First stop band for sound in a laminate of three layers

Longitudinal waves cross an infinite laminate of period 1, obeying −(p u′)′ = λ w u with λ = (2πν)². Its layers have thicknesses d = 0.1, 0.3 and 0.6, moduli p = 10, 2 and 50, and densities w = 5, 12 and 5. Bound the frequencies ν₁ and ν₂ at the edges of the first gap.

Bounds are rounded outwards (lower ones down, upper ones up). Percentages come from the printed numbers, and those after “at least” are rounded down.

The edges are the two lowest antiperiodic eigenvalues λⱼ = 1/xⱼ, and by Hadamard's theorem the period's transfer matrix has (2 + tr T)/4 = Π(1 − λxⱼ). A layer with r = d/p, m = wd and φ² = λrm multiplies (u, pu′) by [[cos φ, r sin φ/φ], [−λm sin φ/φ, cos φ]]. The running product T is a power series with exact rational coefficients, shown here cut short and rounded:

through layer | r | m | T₁₁ | T₁₂ | T₂₁ | T₂₂
1 | 0.01 | 0.5 | 1 − 0.0025λ + 1.0417×10⁻⁶λ² | 0.01 − 8.3333×10⁻⁶λ | −0.5λ + 0.00041667λ² | 1 − 0.0025λ + 1.0417×10⁻⁶λ²
2 | 0.15 | 3.6 | 1 − 0.3475λ + 0.019639λ² | 0.16 − 0.016583λ | −4.1λ + 0.46842λ² | 1 − 0.3085λ + 0.016096λ²
3 | 0.012 | 3 | 1 − 0.4147λ + 0.031864λ² | 0.172 − 0.023237λ | −7.1λ + 1.6027λ² | 1 − 0.8065λ + 0.074333λ²

The full, unrounded product has
(2 + tr T)/4 ≈ 1 − 0.3053 λ + 0.02654920 λ² − 0.0008872439 λ³ + 1.570323×10⁻⁵ λ⁴ − 1.724159×10⁻⁷ λ⁵ + …

The xⱼ are the Green's operator's eigenvalues, all positive, and Newton's identities give its traces sₙ = Σ xⱼⁿ:
s₁ = Σr Σm/4 = 0.172×7.1/4 = 0.3053
s₂ ≈ 0.3053 s₁ − 0.02654920 × 2 ≈ 0.04010969
s₃ ≈ 0.3053 s₂ − 0.02654920 s₁ + 0.0008872439 × 3 ≈ 0.006801749
s₄ ≈ 0.3053 s₃ − 0.02654920 s₂ + 0.0008872439 s₁ − 1.570323×10⁻⁵ × 4 ≈ 0.001219756
s₅ ≈ 0.3053 s₄ − 0.02654920 s₃ + 0.0008872439 s₂ − 1.570323×10⁻⁵ s₁ + 1.724159×10⁻⁷ × 5 ≈ 0.0002234655

Since x₁ ≤ s₁, ν₁ ≥ 0.288 (Lyapunov, Krein). The ratio sₙ/sₙ₋₁ bounds x₁ from below, being a weighted mean of the xⱼ. Likewise the roots of (s₃ − xs₂)(s₅ − xs₄) = (s₄ − xs₃)² are Ritz values, and bound x₁ and x₂ from below. From these s₂ to s₅, x² − 0.250600x + 0.0120859 ≈ 0, so x₁ ≥ 0.18541 and x₂ ≥ 0.0651. Each leaves less of s₅ for the other: x₁⁵ + x₂⁵ ≤ s₅, with x₂ ≤ x₁, gives x₁ ≤ 0.18595 and x₂ ≤ 0.0847. The exact traces confirm all four. Without rounding, in terms of ν = 1/(2π√x), and ending at other traces, against a true gap of about 0.22102 (uncertified, from the roots of 2 + tr T):

last trace | ν₁ | ν₂ | share of the gap proved
1 | ≥ 0.288 | ≥ 0.407 | none
2 | [0.355, 0.440] | ≥ 0.422 | none
3 | [0.365, 0.387] | ≥ 0.451 | 29.0%
4 | [0.3681, 0.3736] | [0.485, 0.900] | 50.4%
5 | [0.36908, 0.36962] | [0.547, 0.624] | 80.3%
6 | [0.369218, 0.369254] | [0.580, 0.596] | 95.4%
7 | [0.3692282, 0.3692305] | [0.5885, 0.5911] | 99.2%
8 | [0.3692288, 0.3692291] | [0.58995, 0.59038] | 99.9%
9 | [0.3692289, 0.3692290] | [0.590200, 0.590273] | 99.98%

Nine traces take 28 ms and forbid 0.3692290 < ν < 0.590200, a band 46% as wide as its central frequency. By their upper bounds, the two edges supply at least 60% and 23% of s₁, and 94% and 5.6% of s₃. The travel time is Σ√(rm) ≈ 0.0707 + 0.735 + 0.190, so Bragg's condition gives ν ≈ 0.502, inside the gap.